Does a sum of classical squares stay positive?

(a) On the line, with [x, p] = i, let H be the Weyl-ordered operator with the symbol h = (x² + p² − 1)² + 4x². Prove or refute the claim H ≥ 0, and enclose E₀, the infimum of ⟨H⟩.
(b) As in (a), with h = (3x² + p² − 1)² + 4x².
(c) As in (a), with h = (4x² + p² − 1)² + 4x².

Bounds are rounded outwards (lower ones down, upper ones up). Gaps and percentages come from the rounded numbers as printed.

(a) Expanded, h = x⁴ + 2x²p² + p⁴ + 2x² − 2p² + 1. Weyl ordering turns x²p² into px²p − 1/2. So H = p⁴ + 2px²p − 2p² + x⁴ + 2x².

H is real, so take ψ real. Products are reduced by parts: ∫fψψ′ = −½∫f′ψ², ∫fψ′ψ″ = −½∫f′ψ′² and ∫fψψ″ = ∫(½f″ψ² − fψ′²).

The squares
  ‖ψ″ − x²ψ + (17/12)ψ‖² = ⟨p⁴ + 2px²p − (17/6)p² + x⁴ − (17/6)x² + 1/144⟩
  (5/6)‖ψ′ + (12/5)xψ‖² = ⟨(5/6)p² + (24/5)x² − 2⟩
  (1/30)‖xψ‖² = ⟨(1/30)x²⟩
add up to ⟨H − 287/144⟩, so E₀ ≥ 287/144 > 1.993.

Mixing xψ′ into the squares does better:
  ‖ψ″ + x²ψ + 2xψ′ + (7/5)ψ‖² = ⟨p⁴ + 2px²p − (24/5)p² + x⁴ − (16/5)x² + 29/25⟩
  (14/5)‖ψ′ + (19/14)xψ‖² = ⟨(14/5)p² + (361/70)x² − 19/5⟩
  (3/70)‖xψ‖² = ⟨(3/70)x²⟩
These add up to ⟨H − 66/25⟩, so E₀ ≥ 66/25 = 2.64.

The state e^(−2x²/3) has ⟨p⁴⟩ = 4/3, ⟨px²p⟩ = 3/4, ⟨p²⟩ = 2/3, ⟨x⁴⟩ = 27/64 and ⟨x²⟩ = 3/8, so E₀ ≤ 4/3 + 3/2 − 4/3 + 27/64 + 3/4 = 171/64 < 2.672.

So 2.640 ≤ E₀ ≤ 2.672, a gap of 1.2% of |E₀|. Numerically (uncertified) E₀ ≈ 2.6629. On the same scale the lower bounds 1.993 and 2.640 miss it by 25% and 0.86%, and the upper by 0.34%. The claim holds here. It can fail: the symbol x²p² gives px²p − 1/2, whose infimum is −1/4.

(b) Expanded, h = 9x⁴ + 6x²p² + p⁴ − 2x² − 2p² + 1. So H = p⁴ + 6px²p − 2p² + 9x⁴ − 2x² − 2.

The squares
  ‖ψ″ − 3x²ψ + (11/6)ψ‖² = ⟨p⁴ + 6px²p − (11/3)p² + 9x⁴ − 11x² − 95/36⟩
  (5/3)‖ψ′ + (23/10)xψ‖² = ⟨(5/3)p² + (529/60)x² − 23/6⟩
  (11/60)‖xψ‖² = ⟨(11/60)x²⟩
add up to ⟨H − 161/36⟩, so E₀ ≥ 161/36 > 4.472.

The state e^(−9x²/10) has ⟨p⁴⟩ = 243/100, ⟨px²p⟩ = 3/4, ⟨p²⟩ = 9/10, ⟨x⁴⟩ = 25/108 and ⟨x²⟩ = 5/18, so E₀ ≤ 243/100 + 9/2 − 9/5 + 25/12 − 5/9 − 2 = 1048/225 < 4.658.

So 4.472 ≤ E₀ ≤ 4.658, a gap of 4.0% of |E₀|. Numerically (uncertified) E₀ ≈ 4.6481. On the same scale the lower bound misses it by 3.8%, and the upper by 0.21%. The claim holds here.

(c) Expanded, h = 16x⁴ + 8x²p² + p⁴ − 4x² − 2p² + 1. So H = p⁴ + 8px²p − 2p² + 16x⁴ − 4x² − 3.

The squares
  ‖ψ″ − 4x²ψ + (41/20)ψ‖² = ⟨p⁴ + 8px²p − (41/10)p² + 16x⁴ − (82/5)x² − 1519/400⟩
  (21/10)‖ψ′ + (17/7)xψ‖² = ⟨(21/10)p² + (867/70)x² − 51/10⟩
  (1/70)‖xψ‖² = ⟨(1/70)x²⟩
add up to ⟨H − 2359/400⟩, so E₀ ≥ 2359/400 > 5.897.

The state e^(−x²) has ⟨p⁴⟩ = 3, ⟨px²p⟩ = 3/4, ⟨p²⟩ = 1, ⟨x⁴⟩ = 3/16 and ⟨x²⟩ = 1/4, so E₀ ≤ 3 + 6 − 2 + 3 − 1 − 3 = 6.

So 5.897 ≤ E₀ ≤ 6.000, a gap of 1.7% of |E₀|. Numerically (uncertified) E₀ ≈ 5.9762. On the same scale the lower bound misses it by 1.3%, and the upper by 0.40%. The claim holds here.